An undecomino in the magnetic field B = 2

■ ■ ■ ■ ■ ·
■ ■ ■ ■ ■ ■

These unit squares have the origin at the picture's lower left corner. Bound the lowest eigenvalue λ₁ of the continuum (−i∇ − A)², with curl A = B and hard walls.

Bounds, including that on |A|, are rounded outwards (lower ones down, upper ones up). Percentages come from the printed bounds.

The flux is 2×11/2π = 3.50 quanta. Take A = B(−0.9y + 0.9, 0.1x − 0.3).

hull corner | A/B | squared
(0, 0) | (0.9, −0.3) | 0.9
(6, 0) | (0.9, 0.3) | 0.9
(6, 1) | (0, 0.3) | 0.09
(5, 2) | (−0.9, 0.2) | 0.85
(0, 2) | (−0.9, −0.3) | 0.9

So |A| ≤ 0.949B, and by the triangle inequality no √λₙ moves faster than 0.949 per unit of B. If the bound so carried for level n exceeds Ritz value n − 1, Lehmann–Goerisch restores tight lower bounds below n. Each step thus spends at least one level. At B = 0, where Lehmann–Goerisch starts the chain from Liu's bound on a higher level, 2.8481 ≤ λ₁ ≤ 2.8483. Each row carries one bound to the next field, checks it against the Ritz value below it, and encloses λ₁ there.

at the old B | new B | carried bound | Ritz | λ₁
λ₁₇ ≥ 25.58 | 0.16 | (√25.58 − 0.15184)² ≥ 24.06 | λ₁₆ ≤ 23.81 | 2.851 to 2.852
λ₁₅ ≥ 23.58 | 0.24 | (√23.58 − 0.07592)² ≥ 22.84 | λ₁₄ ≤ 22.62 | 2.854 to 2.855
λ₁₄ ≥ 22.45 | 0.34 | (√22.45 − 0.0949)² ≥ 21.55 | λ₁₃ ≤ 21.36 | 2.861 to 2.862
λ₁₃ ≥ 21.24 | 0.48 | (√21.24 − 0.13286)² ≥ 20.03 | λ₁₂ ≤ 19.89 | 2.873 to 2.874
λ₁₂ ≥ 19.87 | 0.82 | (√19.87 − 0.32266)² ≥ 17.09 | λ₁₁ ≤ 16.97 | 2.922 to 2.923
λ₁₁ ≥ 16.95 | 0.9 | (√16.95 − 0.07592)² ≥ 16.33 | λ₁₀ ≤ 16.27 | 2.938 to 2.939
λ₁₀ ≥ 16.22 | 1.14 | (√16.22 − 0.22776)² ≥ 14.43 | λ₉ ≤ 14.33 | 2.991 to 2.992
λ₉ ≥ 14.28 | 1.3 | (√14.28 − 0.15184)² ≥ 13.15 | λ₈ ≤ 13.10 | 3.034 to 3.035
λ₈ ≥ 13.04 | 1.44 | (√13.04 − 0.13286)² ≥ 12.09 | λ₇ ≤ 12.05 | 3.076 to 3.077
λ₇ ≥ 12.00 | 1.58 | (√12.00 − 0.13286)² ≥ 11.09 | λ₆ ≤ 11.01 | 3.122 to 3.123
λ₆ ≥ 10.99 | 1.64 | (√10.99 − 0.05694)² ≥ 10.61 | λ₅ ≤ 10.47 | 3.143 to 3.144
λ₅ ≥ 10.42 | 2 | (√10.42 − 0.34164)² ≥ 8.331 | λ₄ ≤ 7.811 | 3.28322 to 3.28325

After 12 steps with 801 quintic functions (2.0 s), 3.28322 ≤ λ₁ ≤ 3.28325, a width of 0.0069% of the magnetic shift, which is about 3.28325 − 2.8481 = 0.43515. Also 4.211 ≤ λ₂ ≤ 4.212 and 5.737 ≤ λ₃ ≤ 5.739. The Landau bound λ₁ ≥ B reaches 61% of λ₁, and the diamagnetic bound, which is the field-free 2.8481, reaches 87%. Uncertified, the field-free state has the position covariance C ≈ [0.851, −0.004; −0.004, 0.131], so its shift B² det C/tr C ≈ 0.454 in the best linear gauge is 1.04 times the true one.